B₂⁸⁺ at a bond length of 0.9, lowest ³Σu⁺ state: a two-sided bound from Temple's inequality, with a James–Coolidge function

Electrons 1 and 2 move around two fixed nuclei on the z axis: A, of charge 5, at z = −0.45, and B, of charge 5, at z = 0.45. Electron 1's distances from them are a₁ and b₁, electron 2's are a₂ and b₂, u is the distance between the electrons, and ∇ acts on the coordinates of both. E is the lowest level that is unchanged by rotations about the axis and by reflections in planes through it, is odd in z, and is antisymmetric in 1 and 2. In atomic units, without the constant Coulomb energy between A and B,
  H = −∇²/2 + V, with V = −5/a₁ − 5/a₂ − 5/b₁ − 5/b₂ + 1/u.
The task is to bound E from both sides, without a basis set. Proved bounds are rounded outwards at each step, starting from unrounded values, and the window comes from the printed bounds.

Use the prolate spheroidal coordinates λ₁ = (a₁ + b₁)/0.9 and μ₁ = (a₁ − b₁)/0.9, let p₁ = λ₁² − μ₁², and likewise for electron 2, so that V = 1/u − 200λ₁/(9p₁) − 200λ₂/(9p₂). The state is a function of λ₁, μ₁, λ₂, μ₂ and u that is antisymmetric in 1 and 2, and odd when μ₁ and μ₂ both change sign. With Δ = ∇²,
  |∇λ₁|² = 400(λ₁² − 1)/(81p₁), |∇μ₁|² = 400(1 − μ₁²)/(81p₁), |∇u|² = 2, Δλ₁ = 800λ₁/(81p₁), Δμ₁ = −800μ₁/(81p₁), Δu = 4/u,
  ∇λ₁·∇u = (λ₁(p₁ − λ₂² − μ₂² + 400u²/81) + 2λ₂μ₁μ₂)/(2up₁),
  ∇μ₁·∇u = −(μ₁(−p₁ − λ₂² − μ₂² + 400u²/81) + 2λ₁λ₂μ₂)/(2up₁),
and likewise with 1 and 2 exchanged. The other products of gradients are 0.

Let E₁ be the next level among states of this form. On these states (H − E)(H − E₁) ≥ 0, as no level lies between. For a trial state with mean ⟨H⟩ < E₁ and variance σ² = ⟨H²⟩ − ⟨H⟩², that gives
  ⟨H⟩ − σ²/(E₁ − ⟨H⟩) ≤ E ≤ ⟨H⟩ (Temple's inequality).
E₁ may be replaced by a proved lower bound that is still above ⟨H⟩, but not by a variational estimate, which is too high. So first bound E₁ from below.

Leaving out the repulsion can only lower each level, and leaves sums of two orbital energies. The two orbitals have opposite angular momenta about the axis, and a larger angular momentum costs more. The lowest such state of this form is 1σg1σu, and every other is at least as high as 1σg2σu, 2σg1σu or 1πu1πg.

To bound the orbital energies from below, let T = (k² − ∇²)/2 for one electron, and let −U be its attraction to the nuclei. By the Birman–Schwinger principle, it has as many levels below −k²/2 as kT⁻¹U has eigenvalues above k. For one nucleus of charge Z, that operator's eigenvalues are Z/n, and its eigenfunctions are the Sturmians of shell n, which are hydrogen-like orbitals that all have the exponent k. Keep the shells n ≤ N on each nucleus, and raise its other eigenvalues to Z/(N + 1). The result is the constant 10/(N + 1) plus an operator of finite rank, whose eigenvalues come from the Sturmians' overlaps, such as (1 + kR) exp(−kR) for two 1s Sturmians a distance R apart. Solving for k, separately for each parity in x, y and z, gives these lower bounds:
  orbital | N = 1 | N = 2 | N = 3
  1σg | −28.30 | −22.66 | −20.50
  2σg | −12.51 | −10.26 | −9.01
  1σu | −27.96 | −21.89 | −19.34
  1πu | −12.51 | −9.40 | −8.62
  2σu | −12.51 | −8.57 | −7.09
  1πg | −12.51 | −7.84 | −6.37
Those for N = 3 were verified in interval arithmetic. They give −27.59 for 1σg2σu, −28.35 for 2σg1σu and −14.99 for 1πu1πg, which proves E₁ ≥ −28.35.

Now take ψ = P exp(−S), with P a polynomial and S = α(λ₁ + λ₂). Then
  Hψ = (WP + ∇S·∇P − ΔP/2) exp(−S), with W = V + ΔS/2 − |∇S|²/2.
If every term of P has a factor 1 + u/2 or u², the term P/u cancels from Hψ, which simplifies the integrals, though a triplet's exact cusp would need 1 + u/4. The variance is the mean square of Hψ/ψ − ⟨H⟩, the deviation of the local energy. The tables of regions show where that is large, but do not steer the search. Each round screens the unused terms in a fixed list of 48, with rough integrals and exponents. It shortlists the three that look best and, at random, up to three that look poorer, optimizes these more accurately, and keeps whichever gives the least σ². From round 4 on, it also keeps the runner-up, not counting near-ties, if that cuts σ² by a further 12% or so. For each state that is kept, P is optimized again after S is rounded. These rounds are only computed, and the last state is then treated rigorously.

Start with S = 2.6(λ₁ + λ₂) and P = (1 + u/2)(μ₁ − μ₂).
Then ⟨H⟩ ≈ −32.31 and σ² ≈ 78. Temple's correction is about 78/4.0 ≈ 20.

Round 1. Of five regions, which may overlap, these have the largest shares of the variance:
  region | probability | share of σ² | mean deviation there
  an electron within 0.1 of a nucleus | 9% | 58% | −14
  an electron over 0.5 from both nuclei | 29% | 16% | 1
  μ₁μ₂ < −0.4 | 33% | 59% | −7
With the parameters that minimize σ² for each shortlisted term:
  term | its coefficient | ⟨H⟩ | σ²
  u²(μ₁³ − μ₂³) | 2.7 | −34.19 | 21.3
  u²(λ₂μ₁²μ₂ − λ₁μ₁μ₂²) | −4.6 | −34.37 | 21.4
  u²(μ₁²μ₂ − μ₁μ₂²) | −5.6 | −34.48 | 17.2
  u³(λ₂μ₁ − λ₁μ₂) | 4.2 | −33.95 | 36.2
  u²(λ₂²μ₁ − λ₁²μ₂) | 2.4 | −33.40 | 51.5
  (1 + u/2)(λ₁μ₁⁴μ₂ − λ₂μ₁μ₂⁴) | −1.4 | −33.87 | 40.7
Keep u²(μ₁²μ₂ − μ₁μ₂²). Rounded, S = 3(λ₁ + λ₂) and P = (1 + u/2)(μ₁ − μ₂) − 6u²(μ₁²μ₂ − μ₁μ₂²).
Then ⟨H⟩ ≈ −34.46 and σ² ≈ 17. Temple's correction is about 17/6.1 ≈ 2.8.

Round 2. Of five regions, which may overlap, these have the largest shares of the variance:
  region | probability | share of σ² | mean deviation there
  an electron within 0.1 of a nucleus | 16% | 23% | −1.2
  an electron over 0.5 from both nuclei | 17% | 28% | −1
  μ₁μ₂ < −0.4 | 72% | 32% | 0.5
With the parameters that minimize σ² for each shortlisted term:
  term | its coefficient | ⟨H⟩ | σ²
  u²(λ₂μ₁ − λ₁μ₂) | 0.63 | −34.51 | 16.1
  (1 + u/2)(λ₁μ₁ − λ₂μ₂) | 0.90 | −34.56 | 15.8
  u²(λ₁μ₁³ − λ₂μ₂³) | 1.6 | −34.73 | 8.84
  (1 + u/2)(λ₁μ₁⁴μ₂ − λ₂μ₁μ₂⁴) | −0.66 | −34.49 | 14.7
  (1 + u/2)(λ₁²μ₁³ − λ₂²μ₂³) | 0.55 | −34.72 | 10.1
  u²(μ₁³ − μ₂³) | 1.8 | −34.75 | 8.44
Keep u²(μ₁³ − μ₂³). Rounded, S = 3(λ₁ + λ₂) and P = (1 + u/2)(μ₁ − μ₂) − 4u²(μ₁²μ₂ − μ₁μ₂²) + 2u²(μ₁³ − μ₂³).
Then ⟨H⟩ ≈ −34.74 and σ² ≈ 8.6. Temple's correction is about 8.6/6.4 ≈ 1.3.

Round 3. Of five regions, which may overlap, these have the largest shares of the variance:
  region | probability | share of σ² | mean deviation there
  an electron within 0.1 of a nucleus | 16% | 23% | 0.1
  an electron over 0.5 from both nuclei | 19% | 28% | −0.2
  μ₁μ₂ < −0.4 | 67% | 42% | 0.3
With the parameters that minimize σ² for each shortlisted term:
  term | its coefficient | ⟨H⟩ | σ²
  (1 + u/2)(λ₂²μ₁ − λ₁²μ₂) | no gain (meaning under about 1%)
  (1 + u/2)(μ₁²μ₂ − μ₁μ₂²) | −0.84 | −34.77 | 6.87
  u²(μ₁³μ₂² − μ₁²μ₂³) | 0.52 | −34.75 | 8.25
  (1 + u/2)(λ₂μ₁²μ₂ − λ₁μ₁μ₂²) | −0.61 | −34.78 | 7.01
  (1 + u/2)(λ₁²λ₂μ₁ − λ₁λ₂²μ₂) | 0.31 | −34.78 | 6.69
Keep (1 + u/2)(λ₁²λ₂μ₁ − λ₁λ₂²μ₂). Rounded, S = 3.2(λ₁ + λ₂) and P = (1 + u/2)(μ₁ − μ₂ + 0.4(λ₁²λ₂μ₁ − λ₁λ₂²μ₂)) − 6u²(μ₁²μ₂ − μ₁μ₂²) + 3u²(μ₁³ − μ₂³).
Then ⟨H⟩ ≈ −34.78 and σ² ≈ 6.8. Temple's correction is about 6.8/6.4 ≈ 1.1.

Round 4. Of five regions, which may overlap, these have the largest shares of the variance:
  region | probability | share of σ² | mean deviation there
  an electron within 0.1 of a nucleus | 16% | 19% | −0.4
  an electron over 0.5 from both nuclei | 19% | 23% | −0.1
  μ₁μ₂ < −0.4 | 64% | 46% | within ±0.05
With the parameters that minimize σ² for each shortlisted term:
  term | its coefficient | ⟨H⟩ | σ²
  u²(μ₁⁴μ₂ − μ₁μ₂⁴) | −0.85 | −34.79 | 6.42
  u³(μ₁ − μ₂) | −1.4 | −34.83 | 5.61
  u²(λ₂μ₁ − λ₁μ₂) | −0.38 | −34.80 | 6.48
  (1 + u/2)(μ₁³μ₂² − μ₁²μ₂³) | 0.70 | −34.80 | 6.40
Two more, within 2% of the best, are left out of the table.
Keep u³(μ₁ − μ₂). Rounded, S = 3.1(λ₁ + λ₂) and P = (1 + u/2)(μ₁ − μ₂ + 0.4(λ₁²λ₂μ₁ − λ₁λ₂²μ₂)) − 6u²(μ₁²μ₂ − μ₁μ₂²) + 3u²(μ₁³ − μ₂³) − u³(μ₁ − μ₂).
Then ⟨H⟩ ≈ −34.82 and σ² ≈ 5.8. Temple's correction is about 5.8/6.5 ≈ 0.89.

Round 5. Of five regions, which may overlap, these have the largest shares of the variance:
  region | probability | share of σ² | mean deviation there
  an electron within 0.1 of a nucleus | 15% | 24% | −0.9
  an electron over 0.5 from both nuclei | 19% | 20% | −0.1
  μ₁μ₂ < −0.4 | 63% | 42% | −0.1
With the parameters that minimize σ² for each shortlisted term:
  term | its coefficient | ⟨H⟩ | σ²
  u²(λ₁λ₂μ₁ − λ₁λ₂μ₂) | 2.4 | −34.86 | 3.67
  (1 + u/2)(μ₁²μ₂ − μ₁μ₂²) | −1.2 | −34.86 | 4.06
  (1 + u/2)(λ₁λ₂μ₁²μ₂ − λ₁λ₂μ₁μ₂²) | −1.1 | −34.84 | 4.04
  u²(μ₁ − μ₂) | 1.4 | −34.83 | 5.28
The table's best two together give σ² ≈ 2.99.
Keep u²(λ₁λ₂μ₁ − λ₁λ₂μ₂) and (1 + u/2)(λ₁λ₂μ₁²μ₂ − λ₁λ₂μ₁μ₂²). Rounded, S = 3.2(λ₁ + λ₂) and P = (1 + u/2)(μ₁ − μ₂ + 0.3(λ₁²λ₂μ₁ − λ₁λ₂²μ₂) − 0.7(λ₁λ₂μ₁²μ₂ − λ₁λ₂μ₁μ₂²)) − 7u²(μ₁²μ₂ − μ₁μ₂²) + 4u²(μ₁³ − μ₂³) − 5.4u³(μ₁ − μ₂) + 1.9u²(λ₁λ₂μ₁ − λ₁λ₂μ₂).
Then ⟨H⟩ ≈ −34.87 and σ² ≈ 3.1. Temple's correction is about 3.1/6.5 ≈ 0.48.

Round 6. With the parameters that minimize σ² for each shortlisted term:
  term | its coefficient | ⟨H⟩ | σ²
  (1 + u/2)(μ₁³ − μ₂³) | 0.46 | −34.88 | 2.58
  (1 + u/2)(μ₁⁴μ₂ − μ₁μ₂⁴) | no gain
  u²(μ₁⁴μ₂ − μ₁μ₂⁴) | −0.91 | −34.87 | 2.84
Two more, within 2% of the best, are left out of the table.
The table's best two together give σ² ≈ 1.85.
Keep (1 + u/2)(μ₁³ − μ₂³) and u²(μ₁⁴μ₂ − μ₁μ₂⁴). Rounded, S = 3.2(λ₁ + λ₂) and P = (1 + u/2)(μ₁ − μ₂ + 0.8(λ₁²λ₂μ₁ − λ₁λ₂²μ₂) − 2.4(λ₁λ₂μ₁²μ₂ − λ₁λ₂μ₁μ₂²) + μ₁³ − μ₂³) − 6u²(μ₁²μ₂ − μ₁μ₂²) + 3u²(μ₁³ − μ₂³) − 5u³(μ₁ − μ₂) + 1.4u²(λ₁λ₂μ₁ − λ₁λ₂μ₂) − 4u²(μ₁⁴μ₂ − μ₁μ₂⁴).
Then ⟨H⟩ ≈ −34.88 and σ² ≈ 1.9. Temple's correction is about 1.9/6.5 ≈ 0.29.

Round 7. Of five regions, which may overlap, these have the largest shares of the variance:
  region | probability | share of σ² | mean deviation there
  an electron within 0.1 of a nucleus | 16% | 27% | −0.1
  an electron over 0.5 from both nuclei | 18% | 31% | −0.7
  μ₁μ₂ < −0.4 | 66% | 46% | within ±0.05
With the parameters that minimize σ² for each shortlisted term:
  term | its coefficient | ⟨H⟩ | σ²
  (1 + u/2)(λ₂³μ₁ − λ₁³μ₂) | 0.092 | −34.884 | 1.77
  u²(λ₁²μ₁ − λ₂²μ₂) | no gain
  (1 + u/2)(λ₁μ₁³μ₂² − λ₂μ₁²μ₂³) | 2.1 | −34.897 | 1.28
  (1 + u/2)(λ₂μ₁²μ₂ − λ₁μ₁μ₂²) | −1.6 | −34.896 | 1.35
  u²(λ₂μ₁ − λ₁μ₂) | 1.4 | −34.884 | 1.72
  (1 + u/2)(μ₁²μ₂ − μ₁μ₂²) | −2.4 | −34.899 | 1.35
The table's best two together give σ² ≈ 0.818.
Keep (1 + u/2)(λ₁μ₁³μ₂² − λ₂μ₁²μ₂³) and (1 + u/2)(μ₁²μ₂ − μ₁μ₂²). Rounded, S = 2.9(λ₁ + λ₂) and P = (1 + u/2)(μ₁ − μ₂ + 0.44(λ₁²λ₂μ₁ − λ₁λ₂²μ₂) − (λ₁λ₂μ₁²μ₂ − λ₁λ₂μ₁μ₂²) + μ₁³ − μ₂³ + 1.7(λ₁μ₁³μ₂² − λ₂μ₁²μ₂³) − 2(μ₁²μ₂ − μ₁μ₂²)) + u²(μ₁²μ₂ − μ₁μ₂²) + 1.4u²(μ₁³ − μ₂³) − u³(μ₁ − μ₂) + 0.0008u²(λ₁λ₂μ₁ − λ₁λ₂μ₂) − 3.6u²(μ₁⁴μ₂ − μ₁μ₂⁴).
Then ⟨H⟩ ≈ −34.911 and σ² ≈ 0.83. Temple's correction is about 0.83/6.6 ≈ 0.13.

Round 8. With the parameters that minimize σ² for each shortlisted term:
  term | its coefficient | ⟨H⟩ | σ²
  (1 + u/2)(μ₁⁴μ₂³ − μ₁³μ₂⁴) | −1.1 | −34.916 | 0.530
  (1 + u/2)(μ₁⁴μ₂ − μ₁μ₂⁴) | −0.66 | −34.915 | 0.625
  (1 + u/2)(λ₁μ₁³ − λ₂μ₂³) | 0.18 | −34.911 | 0.800
  (1 + u/2)(λ₂μ₁⁴μ₂ − λ₁μ₁μ₂⁴) | −0.36 | −34.913 | 0.698
  u²(λ₁μ₁³ − λ₂μ₂³) | −0.32 | −34.912 | 0.805
The table's best two together give σ² ≈ 0.428.
Keep (1 + u/2)(μ₁⁴μ₂³ − μ₁³μ₂⁴) and (1 + u/2)(μ₁⁴μ₂ − μ₁μ₂⁴). Rounded, S = 2.7(λ₁ + λ₂) and P = (1 + u/2)(μ₁ − μ₂ + 0.25(λ₁²λ₂μ₁ − λ₁λ₂²μ₂) − 0.63(λ₁λ₂μ₁²μ₂ − λ₁λ₂μ₁μ₂²) + 1.2(μ₁³ − μ₂³) + 1.5(λ₁μ₁³μ₂² − λ₂μ₁²μ₂³) − 2(μ₁²μ₂ − μ₁μ₂²) − 0.9(μ₁⁴μ₂³ − μ₁³μ₂⁴) − 0.5(μ₁⁴μ₂ − μ₁μ₂⁴)) + 1.7u²(μ₁²μ₂ − μ₁μ₂²) + 0.3u²(μ₁³ − μ₂³) − 0.05u³(μ₁ − μ₂) − 0.3u²(λ₁λ₂μ₁ − λ₁λ₂μ₂) − 2u²(μ₁⁴μ₂ − μ₁μ₂⁴).
Then ⟨H⟩ ≈ −34.918 and σ² ≈ 0.44. Temple's correction is about 0.44/6.6 ≈ 0.067.

Round 9. Of five regions, which may overlap, these have the largest shares of the variance:
  region | probability | share of σ² | mean deviation there
  an electron within 0.1 of a nucleus | 16% | 25% | 0.1
  an electron over 0.5 from both nuclei | 19% | 41% | −0.1
  μ₁μ₂ < −0.4 | 65% | 27% | 0.03
With the parameters that minimize σ² for each shortlisted term:
  term | its coefficient | ⟨H⟩ | σ²
  u²(λ₁²μ₁ − λ₂²μ₂) | −0.064 | −34.919 | 0.420
  (1 + u/2)(λ₁λ₂μ₁³ − λ₁λ₂μ₂³) | 0.26 | −34.919 | 0.384
  u³(λ₂μ₁ − λ₁μ₂) | 0.33 | −34.919 | 0.399
One more, within 2% of the best, is left out of the table.
Keep (1 + u/2)(λ₁λ₂μ₁³ − λ₁λ₂μ₂³). Rounded, S = 2.8(λ₁ + λ₂) and P = (1 + u/2)(μ₁ − μ₂ + 0.29(λ₁²λ₂μ₁ − λ₁λ₂²μ₂) − (λ₁λ₂μ₁²μ₂ − λ₁λ₂μ₁μ₂²) + 0.94(μ₁³ − μ₂³) + 1.6(λ₁μ₁³μ₂² − λ₂μ₁²μ₂³) − 1.6(μ₁²μ₂ − μ₁μ₂²) − 0.88(μ₁⁴μ₂³ − μ₁³μ₂⁴) − 0.5(μ₁⁴μ₂ − μ₁μ₂⁴) + 0.276(λ₁λ₂μ₁³ − λ₁λ₂μ₂³)) + 2u²(μ₁²μ₂ − μ₁μ₂²) + 0.2u²(μ₁³ − μ₂³) + 0.21u³(μ₁ − μ₂) − 0.4u²(λ₁λ₂μ₁ − λ₁λ₂μ₂) − 2.4u²(μ₁⁴μ₂ − μ₁μ₂⁴).
Then ⟨H⟩ ≈ −34.918 and σ² ≈ 0.40. Temple's correction is about 0.40/6.6 ≈ 0.061.

Round 10. With the parameters that minimize σ² for each shortlisted term:
  term | its coefficient | ⟨H⟩ | σ²
  (1 + u/2)(λ₁μ₁²μ₂ − λ₂μ₁μ₂²) | no gain
  (1 + u/2)(λ₁μ₁³ − λ₂μ₂³) | no gain
  u²(λ₂²μ₁ − λ₁²μ₂) | 0.21 | −34.921 | 0.331
  u²(λ₂μ₁³ − λ₁μ₂³) | no gain
  (1 + u/2)(λ₂²μ₁ − λ₁²μ₂) | 0.085 | −34.920 | 0.352
One more, within 2% of the best, is left out of the table.
Keep u²(λ₂²μ₁ − λ₁²μ₂). Rounded, S = 2.8(λ₁ + λ₂) and P = (1 + u/2)(μ₁ − μ₂ + 0.35(λ₁²λ₂μ₁ − λ₁λ₂²μ₂) − 1.1(λ₁λ₂μ₁²μ₂ − λ₁λ₂μ₁μ₂²) + μ₁³ − μ₂³ + 1.6(λ₁μ₁³μ₂² − λ₂μ₁²μ₂³) − 1.7(μ₁²μ₂ − μ₁μ₂²) − 0.9(μ₁⁴μ₂³ − μ₁³μ₂⁴) − 0.5(μ₁⁴μ₂ − μ₁μ₂⁴) + 0.27(λ₁λ₂μ₁³ − λ₁λ₂μ₂³)) + 2u²(μ₁²μ₂ − μ₁μ₂²) + 0.3u²(μ₁³ − μ₂³) + 0.05u³(μ₁ − μ₂) − 0.6u²(λ₁λ₂μ₁ − λ₁λ₂μ₂) − 2.5u²(μ₁⁴μ₂ − μ₁μ₂⁴) + 0.18u²(λ₂²μ₁ − λ₁²μ₂).
Then ⟨H⟩ ≈ −34.921 and σ² ≈ 0.34. Temple's correction is about 0.34/6.6 ≈ 0.052.
One more round still finds a gain, but only 10 rounds were planned, so stop here.

For the last state kept, Neumann's expansion of 1/u reduces the integrals to one dimension, where they were enclosed in interval arithmetic. One term of (Hψ)² has a factor 1/u², which that expansion can't treat. It is the square of a vector's component along the line between the electrons, and where they are close it was bounded by the whole vector's square, which adds a little to the variance. The result is ⟨H⟩ ≈ −34.92094 and σ² ≤ 0.344. Temple's correction is at most 0.344/6.57 ≤ 0.0524, which proves −34.9734 ≤ E ≤ −34.9209, a window of 0.053.